A characteristic polynomial for a lattice exciton on a cube

The bonds ⟨ij⟩ are 1–2, 1–4, 1–5, 2–3, 2–6, 3–4, 3–7, 4–8, 5–6, 5–8, 6–7, 7–8. An electron hops with amplitude −t and a hole with −t′. They have energy U on the same site and V on bonded sites. Enclose the lowest eigenvalue E₀ for
  (a) t = 2; t′ = 3; U = −8; V = −2
  (b) t = 1; t′ = 1; U = −12; V = 0
  (c) t = 1; t′ = 1; U = −2; V = 0
  (d) t = 2; t′ = 3; U = −12; V = −2

Bounds are rounded outwards (lower ones down, upper ones up). Percentages come from the rounded numbers as printed.

(a) Let ψ depend on the particles' sites, in the order named. No off-diagonal element is positive, so by Perron–Frobenius some ground state is nonnegative and has every symmetry. Up to the site permutations (1 2 3 7 8 5)(4 6), (1 3)(5 7) and (1 6)(4 7), the amplitudes (with their weights) are ψ₁ on [1,1] (8), ψ₂ on [1,2] (24), ψ₃ on [1,3] (24), ψ₄ on [1,7] (8). The weight w counts the configurations that share an amplitude. H is symmetric for the squared norm Σ wψ², and ⟨H⟩ = Σ wψ(Hψ)/Σ wψ². On the amplitudes, H acts as
  (Hψ)₁ = −8ψ₁ − 15ψ₂
  (Hψ)₂ = −5ψ₁ − 2ψ₂ − 10ψ₃
  (Hψ)₃ = −10ψ₂ − 5ψ₄
  (Hψ)₄ = −15ψ₃
The sums of the principal minors, size by size, are −8 − 2 = −10; −59 − 100 − 75 = −234; 800 + 600 + 150 = 1550; 4425. So q(x) = det(x − H) = x⁴ + 10x³ − 234x² − 1550x + 4425.

Expand about a whole number just below the spectrum: q(−18 + u) = u⁴ − 62u³ + 1170u² − 6734u + 3165. The roots u are real because H is Hermitian, and positive because the signs alternate. With cₖ the coefficient of uᵏ, Σ 1/u = −c₁/c₀ and Σ 1/u² = (c₁² − 2c₀c₂)/c₀², and each sum exceeds the term of the lowest root. Σ 1/u = 6734/3165 gives E₀ ≥ −17.5300 (Newton's step), and Σ 1/u² = (6734² − 2·3165·1170)/3165² gives E₀ ≥ −18 + 3165/√37940656 ≥ −17.4862. The quotient of the sums is a weighted mean of the roots, so E₀ ≤ −18 + 6734·3165/37940656 ≤ −17.4382. The trial state ψ = (12, 8, 6, 5) has Hψ = (−216, −136, −105, −90) and ⟨H⟩ = (−20736 − 26112 − 15120 − 3600)/(1152 + 1536 + 864 + 200) = −8196/469 ≤ −17.4754.

Hence −17.4862 ≤ E₀ ≤ −17.4754, a gap of 0.11% of the trial energy's depth below the best unsymmetrized configuration (at −8). Numerically (uncertified) E₀ ≈ −17.4852, so the upper bound has 91% of the slack.

(b) Now
  (Hψ)₁ = −12ψ₁ − 6ψ₂
  (Hψ)₂ = −2ψ₁ − 4ψ₃
  (Hψ)₃ = −4ψ₂ − 2ψ₄
  (Hψ)₄ = −6ψ₃
The minors add to −12; −12 − 16 − 12 = −40; 192 + 144 = 336; 144. So q(x) = x⁴ + 12x³ − 40x² − 336x + 144.

Now q(−14 + u) = u⁴ − 44u³ + 632u² − 3136u + 2496. Σ 1/u = 49/39 gives E₀ ≥ −13.2041, and Σ 1/u² = (3136² − 2·2496·632)/2496² gives E₀ ≥ −14 + 2496/√6679552 ≥ −13.0343. Their quotient gives E₀ ≤ −14 + 3136·2496/6679552 ≤ −12.8281. The trial state ψ = (12, 2, 1, 0) has Hψ = (−156, −28, −8, −6) and ⟨H⟩ = (−14976 − 1344 − 192)/(1152 + 96 + 24) = −688/53 ≤ −12.9811.

Hence −13.0343 ≤ E₀ ≤ −12.9811, a gap of 5.4% of the trial energy's depth below the best unsymmetrized configuration (at −12). Numerically E₀ ≈ −13.0253, so the upper bound has 83% of the slack.

(c) Now
  (Hψ)₁ = −2ψ₁ − 6ψ₂
  (Hψ)₂ = −2ψ₁ − 4ψ₃
  (Hψ)₃ = −4ψ₂ − 2ψ₄
  (Hψ)₄ = −6ψ₃
The minors add to −2; −12 − 16 − 12 = −40; 32 + 24 = 56; 144. So q(x) = x⁴ + 2x³ − 40x² − 56x + 144.

Now q(−7 + u) = u⁴ − 26u³ + 212u² − 574u + 291. Σ 1/u = 574/291 gives E₀ ≥ −6.4931, and Σ 1/u² = (574² − 2·291·212)/291² gives E₀ ≥ −7 + 291/√206092 ≥ −6.3590. Their quotient gives E₀ ≤ −7 + 574·291/206092 ≤ −6.1895. The trial state ψ = (10, 7, 6, 6) has Hψ = (−62, −44, −40, −36) and ⟨H⟩ = (−4960 − 7392 − 5760 − 1728)/(800 + 1176 + 864 + 288) = −2480/391 ≤ −6.3427.

Hence −6.3590 ≤ E₀ ≤ −6.3427, a gap of 0.38% of the trial energy's depth below the best unsymmetrized configuration (at −2). Numerically E₀ ≈ −6.3485, so the lower bound has 64% of the slack.

(d) Now
  (Hψ)₁ = −12ψ₁ − 15ψ₂
  (Hψ)₂ = −5ψ₁ − 2ψ₂ − 10ψ₃
  (Hψ)₃ = −10ψ₂ − 5ψ₄
  (Hψ)₄ = −15ψ₃
The minors add to −12 − 2 = −14; −51 − 100 − 75 = −226; 1200 + 900 + 150 = 2250; 3825. So q(x) = x⁴ + 14x³ − 226x² − 2250x + 3825.

Now q(−20 + u) = u⁴ − 66u³ + 1334u² − 8410u + 6425. Σ 1/u = 1682/1285 gives E₀ ≥ −19.2361, and Σ 1/u² = (8410² − 2·6425·1334)/6425² gives E₀ ≥ −20 + 6425/√53586200 ≥ −19.1223. Their quotient gives E₀ ≤ −20 + 8410·6425/53586200 ≤ −18.9916. The trial state ψ = (12, 6, 4, 3) has Hψ = (−234, −112, −75, −60) and ⟨H⟩ = (−22464 − 16128 − 7200 − 1440)/(1152 + 864 + 384 + 72) = −1968/103 ≤ −19.1067.

Hence −19.1223 ≤ E₀ ≤ −19.1067, a gap of 0.22% of the trial energy's depth below the best unsymmetrized configuration (at −12). Numerically E₀ ≈ −19.1179, so the upper bound has 72% of the slack.